3-state Potts model on the Shastry–Sutherland lattice, with J₁, J₂, J₃, J₄ and J₆

The infinite Shastry–Sutherland lattice has sites (1,−2), (−2,−1), (2,1), (−1,2), repeated with periods (6,0) and (0,6), with metric R² = x² + y². Each site has one of 3 colours s, and H = Σ J δ(sᵢ, sⱼ), counting each pair once, with couplings labelled by symmetry class.

class | R² | example | pairs per site
1 | 8 | (4,−1) to (2,1) | 1/2
2 | 10 | (2,1) to (−1,2) | 2
3 | 20 | (−2,−1) to (2,1) | 1
4 | 32 | (1,−2) to (5,2) | 1/2
6 | 36 | (−4,1) to (2,1) | 2

Bound the ground-state energy per site, E₀, for (J₁, J₂, J₃, J₄, J₆) = (6, 5, 3, 2, 1), (20, −16, 2, 5, 3) and (10, 10, 11, 7, 7).

With spatial averages P = ⟨δ(sᵢ, sⱼ)⟩, the energy per site is E = (1/2)J₁P₁ + 2J₂P₂ + J₃P₃ + (1/2)J₄P₄ + 2J₆P₆. An inequality that holds in every state of a small cluster can be averaged over all the cluster's symmetry images. That makes it a linear constraint on these moments in any configuration, periodic or not. Below, a, b, c, … are the values on a cluster's sites, in order, and brackets give the classes of their pairs. Each step adds a constraint that the last optimum violates, and minimizes E again. The steps were picked from a wider search, with the final certificate known.

For (6, 5, 3, 2, 1), E = 3P₁ + 10P₂ + 3P₃ + P₄ + 2P₆. Term by term, E ≥ 0 at the moments (P₁, P₂, P₃, P₄, P₆) = (0, 0, 0, 0, 0).
On the 4-site cluster a (1,−2), b (2,1), c (−1,2), d (1,4) [cd in class 1; ab, bc, bd in 2; ac in 3; ad in 6], unit weights give ⟨Σ N²⟩ = 4 + 2P₁ + 6P₂ + 2P₃ + 2P₆ ≥ 4+1+1, or L₁ = −1 + P₁ + 3P₂ + P₃ + P₆ ≥ 0. Here N is the total weight of the sites of one colour, and 3 integers with a given sum have the least Σ N² when as equal as possible. It was −1 at the last optimum; now linear programming gives E ≥ 2 at (0, 0, 0, 0, 1).
On the rhombus a (1,−2), b (4,−1), c (2,1), d (5,2) [bc in 1; ab, ac, bd, cd in 2; ad in 4], unit weights give ⟨Σ N²⟩ = 4 + 2P₁ + 8P₂ + 2P₄ ≥ 4+1+1, or L₂ = −1 + P₁ + 4P₂ + P₄ ≥ 0. It was −1; now E ≥ 3 at (0, 0, 0, 1, 1).
On the square a (1,−2), b (−2,−1), c (2,1), d (−1,2) [ab, ac, bd, cd in 2; ad, bc in 3], unit weights give ⟨Σ N²⟩ = 4 + 8P₂ + 4P₃ ≥ 4+1+1, or L₃ = −1 + 4P₂ + 2P₃ ≥ 0. It was −1, but (0, 1/4, 0, 0, 1/4) still reaches 3.
On a (1,−2), b (−1,2), c (5,2), d (1,4) [bd in 1; ab, cd in 3; ac in 4; ad, bc in 6], unit weights give ⟨Σ N²⟩ = 4 + 2P₁ + 4P₃ + 2P₄ + 4P₆ ≥ 4+1+1, or L₄ = −1 + P₁ + 2P₃ + P₄ + 2P₆ ≥ 0. It was −1/2; now E ≥ 31/10 at (0, 1/5, 1/10, 1/5, 3/10).
On a (1,−2), b (2,1), c (−1,2), d (5,2), e (1,4) [ce in 1; ab, bc, bd, be in 2; ac, de in 3; ad in 4; ae, cd in 6], unit weights give ⟨Σ N²⟩ = 5 + 2P₁ + 8P₂ + 4P₃ + 2P₄ + 4P₆ ≥ 4+4+1, or L₅ = −2 + P₁ + 4P₂ + 2P₃ + P₄ + 2P₆ ≥ 0. It was −1/5; now E ≥ 19/6 at (0, 1/6, 1/6, 1/3, 1/3).
The certificate is E − 19/6 = (4/3)L₁ + (2/3)L₂ + (1/2)L₃ + (1/3)L₅ + (2/3)P₁, in which no term is negative. From above, a search of periodic cells suggests colour 1 where 4x + 3y ≡ 1, 2, 13, 17, 20, 28, 31, 38, 40, 46 mod 48; colour 2 for 4, 7, 10, 19, 22, 23, 26, 29, 34, 37, 41; otherwise colour 3 (32-site cell). Per cell 0 of 16, 10 of 64, 8 of 32, 6 of 16 and 20 of 64 pairs are alike, and the moments are (0, 5/32, 1/4, 3/8, 5/16), so 19/6 ≤ E₀ ≤ 53/16. The gap, (4/3)·(1/32) + (1/2)·(1/8) + (1/3)·(1/8) = 7/48, comes from L₁ = 1/32, L₃ = 1/8 and L₅ = 1/8. The search did not close it.
Relative to the ordering energy (a uniformly random configuration’s energy minus this one’s), 19/3 − 53/16 = 145/48, the gap went 110%, 43%, 10%, 10%, 7.0%, 4.8%, and dropping one constraint widens it to 27% (L₁), 27% (L₂), 10% (L₃) or 7.0% (L₅). The simpler choice of colour 1 at (4,−7), (1,−2), (7,−2), (−4,1), (2,1), (7,4), (2,7), (−1,8); colour 2 at (−1,−4), (5,−4), (4,−1), (10,−1), (−7,2), (−1,2), (−2,5), (4,5); otherwise colour 3, with periods (6,12), (12,−12) (24-site cell) has moments (0, 5/24, 1/12, 1/6, 5/12), so the certificate's nonzero term is L₁ = 1/8, and it lies (4/3)·(1/8) = 1/6 above the lower bound.

For (20, −16, 2, 5, 3), E = 10P₁ − 32P₂ + 2P₃ + (5/2)P₄ + 6P₆. With L₁ to L₅, E ≥ −31 at (0, 1, 1/2, 0, 0).
On (2,1), (−1,2), (1,4) [bc in 1; ab, ac in 2], weights −1, 1, 1 give ⟨Σ N²⟩ = 3 + 2P₁ − 4P₂ ≥ 1, or L₆ = 1 + P₁ − 2P₂ ≥ 0. It was −1; now E ≥ −22 at (1, 1, 0, 0, 0).
On (1,−2), (2,1), (1,4) [ab, bc in 2; ac in 6], weights 1, −1, 1 give ⟨Σ N²⟩ = 3 − 4P₂ + 2P₆ ≥ 1, or L₇ = 1 − 2P₂ + P₆ ≥ 0. It was −1; now E ≥ −16 at (1/3, 2/3, 0, 0, 1/3).
On (1,−2), (2,1), (5,2) [ab, bc in 2; ac in 4], weights 1, −1, 1 give ⟨Σ N²⟩ = 3 − 4P₂ + 2P₄ ≥ 1, or L₈ = 1 − 2P₂ + P₄ ≥ 0. It was −1/3; now E ≥ −123/8 at (1/4, 5/8, 0, 1/4, 1/4).
On (1,−2), (2,1), (−1,2) [ab, bc in 2; ac in 3], weights 1, −1, 1 give ⟨Σ N²⟩ = 3 − 4P₂ + 2P₃ ≥ 1, or L₉ = 1 − 2P₂ + P₃ ≥ 0. It was −1/4; now E ≥ −61/4 at (1/6, 7/12, 1/6, 1/6, 1/6).
On the sites of L₁, weights 1, −1, 1, 1 give ⟨Σ N²⟩ = 4 + 2P₁ − 6P₂ + 2P₃ + 2P₆ ≥ 1+1, or L₁₀ = 1 + P₁ − 3P₂ + P₃ + P₆ ≥ 0. It was −1/4; now E ≥ −15 at (0, 1/2, 1/2, 0, 0).
On a (1,−2), b (−2,−1), c (4,−1), d (2,1), e (−1,2), f (5,2), g (1,4), k (−2,5), l (4,5), with [ab] for δ(a, b), add these lines, whose means follow the arrows:
  8[cd] + 4[eg] → 12P₁
  −2([be] + [gl]) − 4([ab] + [ek] + [fl] + [gk]) − 6([de] + [dg]) − 7([ac] + [cf]) − 8([ad] + [df]) → −62P₂
  2([ae] + [bd] + [dl] + [fg]) → 8P₃
  3[af] + 2[dk] → 5P₄
  6([bc] + [cl]) + 4([bk] + [kl]) + 2([ag] + [ef]) → 24P₆
Over 3⁹ states the least sum is −25, so L₁₁ = 25 + 12P₁ − 62P₂ + 8P₃ + 5P₄ + 24P₆ ≥ 0. It was −2; now E ≥ −29/2 at (0, 1/2, 3/8, 0, 1/8).
The certificate is E + 29/2 = 7L₆ + (5/4)L₈ + (1/4)L₁₁. Take colour 1 where x + 2y ≡ 0, 4, 5 mod 9; colour 2 for 1, 2, 6; otherwise colour 3 (12-site cell). Per cell 0 of 6, 12 of 24, 9 of 12, 0 of 6 and 0 of 24 pairs are alike, and the moments are (0, 1/2, 3/4, 0, 0), so E₀ = −29/2.
Relative to the ordering energy, −23/6 + 29/2 = 32/3, the gap went 155%, 70%, 14%, 8.2%, 7.0%, 4.7%, 0, and dropping one constraint reopens it to 66% (L₆), 5.4% (L₈) or 4.7% (L₁₁). The simpler choice of colour 1 where 3x + y ≡ 1, 11 mod 12; otherwise colour 2 (8-site cell) has moments (0, 1/2, 1, 0, 0), so the certificate's nonzero term is L₁₁ = 2, and it lies (1/4)·2 = 1/2 above the lower bound.

For (10, 10, 11, 7, 7), E = 5P₁ + 20P₂ + 11P₃ + (7/2)P₄ + 14P₆. With L₁ to L₁₁, E ≥ 71/8 at (1/4, 1/4, 0, 3/4, 0).
On a (1,−2), b (2,1), c (−1,2), d (5,2), e (1,4), add:
  2[ce] → 2P₁
  2([bc] + [be]) + [ab] + [bd] → 6P₂
  2([ac] + [de]) → 4P₃
  [ad] → P₄
  2([ae] + [cd]) → 4P₆
Over 3⁵ states the least sum is 3, so L₁₂ = −3 + 2P₁ + 6P₂ + 4P₃ + P₄ + 4P₆ ≥ 0. It was −1/4; now E ≥ 55/6 at (1/3, 1/6, 1/6, 2/3, 0).
On a (2,−5), b (5,−4), c (1,−2), d (7,−2), e (−2,−1), f (4,−1), g (2,1), k (8,1), l (−1,2), m (5,2), o (1,4), p (4,5), add:
  4([bd] + [lo]) + 2[fg] → 10P₁
  4([bf] + [df] + [gl] + [go]) + 3([cf] + [cg] + [fm] + [gm]) + [ab] + [ac] + [ce] + [dk] + [el] + [km] + [mp] + [op] → 36P₂
  5([bc] + [cl] + [dm] + [mo]) + [af] + [eg] + [fk] + [gp] → 24P₃
  6[cm] → 6P₄
  5([bm] + [cd] + [co] + [lm]) + [ag] + [ef] + [fp] + [gk] → 24P₆
Over 3¹² states the least sum is 18, so L₁₃ = −9 + 5P₁ + 18P₂ + 12P₃ + 3P₄ + 12P₆ ≥ 0. It was −1/3; now E ≥ 149/16 at (3/8, 1/8, 1/4, 5/8, 0).
On a cluster of 12 sites, optimized weights (not listed), checked on all 3¹² states, give L₁₄ = −17 + 9P₁ + 38P₂ + 20P₃ + 5P₄ + 21P₆ ≥ 0. It was −3/4; now E ≥ 19/2 at (0, 1/4, 1/4, 1/2, 0).
The certificate is E − 19/2 = (3/2)L₅ + (1/4)L₁₃ + (1/4)L₁₄ + (11/4)P₆. Take colour 1 where x + 2y ≡ 0, 2, 7 mod 9; colour 2 for 1, 3, 5; otherwise colour 3 (12-site cell). Per cell 0 of 6, 6 of 24, 3 of 12, 3 of 6 and 0 of 24 pairs are alike, which matches the optimum, so E₀ = 19/2.
Relative to the ordering energy, 107/6 − 19/2 = 25/3, the gap went 7.5%, 4.0%, 2.3%, 0, and dropping one constraint reopens it to 3.7% (L₅), 0.75% (L₁₃) or 2.3% (L₁₄). For general couplings the multipliers are (6J₁ − 2J₂ − 3J₃ − J₄)/6 on L₁, (6J₁ − 2J₂ − 9J₃ + 11J₄)/12 on L₅, (J₁ − 2J₂ + J₃)/4 on L₁₃, (4J₂ − 3J₁ − J₄)/12 on L₁₄ and (3J₁ − 4J₂ − 12J₃ + J₄ + 24J₆)/12 on P₆. Varying J₆ alone, the proof holds for J₆ ≥ 45/8.

The searches whose results were kept took 2 s.